Relaxation rate of a birth–death process with pairwise autocatalysis

A count n = 0, 1, 2, … rises by one at rate b(n) = 4 + 0.1n(n − 1) (inflow + pairwise autocatalysis) and falls by one at rate d(n) = 16n/(n + 1) + 0.25n(n + 1) (Michaelis–Menten removal + recombination with an excess partner). Bound the generator's gap Δ, with no cut-off on n.

Bounds are rounded outwards (lower ones down, upper ones up), and the constant B in Hardy's inequality is rounded up. Percentages come from the printed bounds.

For any observable f, the differences f(n+1) − f(n) decay under a tridiagonal matrix whose row n is −d(n), a(n) = b(n) + d(n+1), −b(n+1). Constants drop out, so its lowest level is Δ. A positive trial vector with successive ratios v(n) gives Chen's Barta-type bound Δ ≥ inf κ(n), κ = a(n) − d(n)/v(n−1) − b(n+1)v(n).
With v = 1, κ = (3n³ + 14n² + 21n + 170)/[10(n + 1)(n + 2)], and runs 8.5, 52/15, 73/30, 2.2, 67/30, 50/21, …. Its least value is at n = 3, so Δ ≥ 11/5.
With v = 3/2, κ = (n⁴ + 13n³ + 147n² + 205n + 390)/[30(n + 1)(n + 2)], and runs 6.5, 4.2, 377/90, 4.6, 31/6, 367/63, …. Its least value is at n = 2, so Δ ≥ 377/90.

From π(n+1)/π(n) = b(n)/d(n+1), the equilibrium π runs 0.594, 0.280, 0.092, 0.026, 0.0066, …, with median 0. Hardy's inequality gives Δ ≥ 1/(4B), where B is the largest product of a tail's probability and the resistance Σ1/(πb) between it and the median. From the unrounded π, the largest is 0.406 × 0.421 for n ≥ 1. So Δ ≥ 1/(4 × 0.171) ≥ 1.46.

To force κ ≥ x, take p(n) = b(n+1)v(n) from the pivots p(n) = a(n) − x − b(n)d(n)/p(n−1):
n | b | d | a | p at x = 4.9, rounded down | at 5.1, up
0 | 4 | 0 | 12.5 | 7.6 | 7.4
1 | 4 | 8.5 | 97/6 | 6.79 | 6.48
2 | 4.2 | 73/6 | 19.2 | 6.77 | 6.22
3 | 4.6 | 15 | 22.4 | 7.3 | 6.21
4 | 5.2 | 17.8 | 781/30 | – | 6.03
5 | 6 | 125/6 | 423/14 | – | 4.39
6 | 7 | 339/14 | 35 | – | −8.71
As p(3) ≥ (7/5)b(4), continue with v = 7/5. Then κ(4 + j) − 4.9 ≥ (11j⁴ + 325j³ + 2714j² + 6060j + 200)/[350(j + 5)(j + 6)] ≥ 0, so Δ ≥ 4.9. The pivot −8.71 shows that a finite block has a level at or below 5.1, so Δ ≤ 5.1.

The same two tests, with x optimized:
pivots kept | tail v | Δ ≥ | Δ ≤ | width over the best upper bound | seconds
2 | 13/8 | 4.23 | 8.23 | 80% | 0.08
4 | 7/5 | 4.907 | 5.71 | 16% | 0.08
6 | 11/9 | 4.990 | 5.16 | 3.4% | 0.09
9 | 11/10 | 5.00347 | 5.016 | 0.25% | 0.08
11 | 21/20 | 5.00408 | 5.0060 | 0.038% | 0.08
13 | 51/50 | 5.00413 | 5.00441 | 0.0056% | 0.08
15 | 1 | 5.00414 | 5.00418 | <0.001% | 0.08

So 5.00414 ≤ Δ ≤ 5.00418, a width of under 0.001% of the upper bound. Hardy reaches 29% of that bound, and v = 3/2 reaches 84%. The test function n has ⟨b⟩/Var n ≈ 4.05/0.714, about 1.13 times that bound (uncertified).